The hyperfine ground state of a trapped electron with 52 nuclei

A spin 1/2, S₁, has H = Σ A S₁·I (model values, MHz) with 8 × ²³Na (I = 3/2, A = 50), 8 × ¹⁹F (I = 1/2, A = 40), 12 × ²³Na (I = 3/2, A = 24) and 24 × ²³Na (I = 3/2, A = 2). Bound the lowest energy E₀.

Bounds are rounded outwards (lower ones down, upper ones up), term by term in the sums for δ. Errors come from the printed bounds.

E₀ is at least the sum of the minima of H's parts, and for spins a ≤ b a dot product lies between −a(b+1) and ab. Nucleus by nucleus, E₀ ≥ −8×50×(1/2)×(3/2 + 1) − 8×40×(1/2)×(1/2 + 1) − 12×24×(1/2)×(3/2 + 1) − 24×2×(1/2)×(3/2 + 1) = −1160.

Call the groups' total spins S₂ to S₅. A star of bonds has no sign problem, so by Perron–Frobenius the ground state has each at its largest size, K = 8×3/2 = 12 for S₂, 8×1/2 = 4 for S₃, 12×3/2 = 18 for S₄ and 24×3/2 = 36 for S₅. Lieb–Mattis gives its total spin, S = |12 + 4 + 18 + 36 − 1/2| = 139/2. The collinear state gives E₀ ≤ −(1/2)×(50×12 + 40×4 + 24×18 + 2×36) = −632, and group by group E₀ ≥ −50×(1/2)×(12 + 1) − 40×(1/2)×(4 + 1) − 24×(1/2)×(18 + 1) − 2×(1/2)×(36 + 1) = −690.

Slice the couplings into nested layers, each with one coupling to a sum of spins S(…):
  10 S₁·S₂ ≥ −10×(1/2)×(12 + 1) = −65
  16 S₁·S(2,3) ≥ −16×(1/2)×(16 + 1) = −136
  22 S₁·S(2,3,4) ≥ −22×(1/2)×(34 + 1) = −385
  2 S₁·S(2,3,4,5) ≥ −2×(1/2)×(70 + 1) = −71
So E₀ ≥ −657.

For spin 1/2 and A > 0 the ground state has every group up and the central spin down, mixed with single flip-flops. Its energy is −ΣAK/2 − δ, where the secular equation reads δ = Σ A²K/(2ΣAK + 2δ − A). Here 2ΣAK = 2528 and A²K = 50²×12 = 30000, 40²×4 = 6400, 24²×18 = 10368, 2²×36 = 144. The right side falls with δ, so upper and lower bounds alternate, starting from half the largest A:
  δ ≤ 25 gives δ ≥ 30000/2528 + 6400/2538 + 10368/2554 + 144/2576 ≥ 11.86 + 2.52 + 4.05 + 0.05 = 18.48
  δ ≥ 18.48 gives δ ≤ 30000/2514.96 + 6400/2524.96 + 10368/2540.96 + 144/2562.96 ≤ 11.93 + 2.54 + 4.09 + 0.06 = 18.62
So E₀ ≥ −(2528/4 + 18.62) = −650.62, and E₀ ≤ −650.48.

From above, couple spins of sizes a and b to c (a ⊗ b → c), step by step. In a coupled state Sᵢ acts as gᵢS(X) (projection theorem), with g = 1 at first. Joining X to Y adds the energy G times the product S(X)·S(Y), where G = Σ A gᵢgⱼ over the bonds between them:
  Align S(2,3,4) to 34: g = 2/17 for spin 4, 6/17 for spin 12 and 9/17 for spin 18.
  S₁ with S(2,3,4), 1/2 ⊗ 34 → 67/2: product (1155.75 − 0.75 − 1190)/2 = −17.5, G = 50×(6/17) + 40×(2/17) + 24×(9/17) = 596/17, energy −10430/17; g scales by (0.75 − 17.5)/1155.75 = −1/69 and 70/69.
  S(1,2,3,4) with S₅, 67/2 ⊗ 36 → 139/2: product (4899.75 − 1155.75 − 1332)/2 = 1206, G = 2×(−1/69) = −2/69, energy −804/23.
So E₀ ≤ −10430/17 − 804/23 < −648.48, with S = 139/2.

Diagonalizing 5 states certifies −650.599 ≤ E₀ ≤ −650.598 MHz. Measured from the upper end, and relative to the 18.598 that it gains below the collinear state, the errors are 2739% for nuclei, 212% for groups, 34% for layers, 0.12% for δ's lower bound on E₀ and 11% for the coupled state. At total Sᶻ = 139/2, ⟨Sᶻ⟩ ≈ −0.485 for S₁, 11.991 for S₂, 3.998 for S₃, 17.997 for S₄ and 36.000 for S₅, which add up to it apart from rounding.